A separable force with a repulsive part

An s wave u(r), with u(0) = 0, has the energy ∫u′² − g(∫Au)² + h(∫Bu)², where A = e^(−r/2), B = e^(−4r), g = 20 and h = 200. Enclose its lowest energy E₀.

Bounds are rounded outwards (lower ones down, upper ones up), and the test's values are rounded towards 1. Gaps and percentages come from the rounded numbers as printed.

Dropping both positive terms, E₀ ≥ −g∫A² = −20(1) = −20. To keep the kinetic energy, let [·, ·] be the form of the inverse of κ² − d²/dr², so that [e^(−ar), e^(−br)] = 1/((a + b)(a + κ)(b + κ)). By Cauchy–Schwarz, E₀ ≥ −κ² exactly when g([A, A] − [A, B]²/(1/h + [B, B])) ≤ 1.

Without the repulsion, κ = 4 passes, as g[A, A] = 20(4/81) = 80/81 ≤ 1. So E₀ ≥ −16.

At κ = 15/4, [A, A] = 16/289, [A, B] = 32/4743 and [B, B] = 2/961. The test gives 20(16/289 − (32/4743)²/(1361/192200)) ≤ 0.979, so E₀ ≥ −225/16.

At κ = 7/2, [A, A] = 1/16, [A, B] = 1/135 and [B, B] = 1/450. The test gives 20(1/16 − (1/135)²/(13/1800)) ≥ 1.098, so E₀ < −49/4.

So −14.07 ≤ E₀ ≤ −12.25, a gap of 13% of the binding energy. Numerically (uncertified) E₀ ≈ −13.705. On the same scale the lower bounds −20.00, −16.00 and −14.07 miss it by 46%, 17% and 2.7%, and the upper by 11%.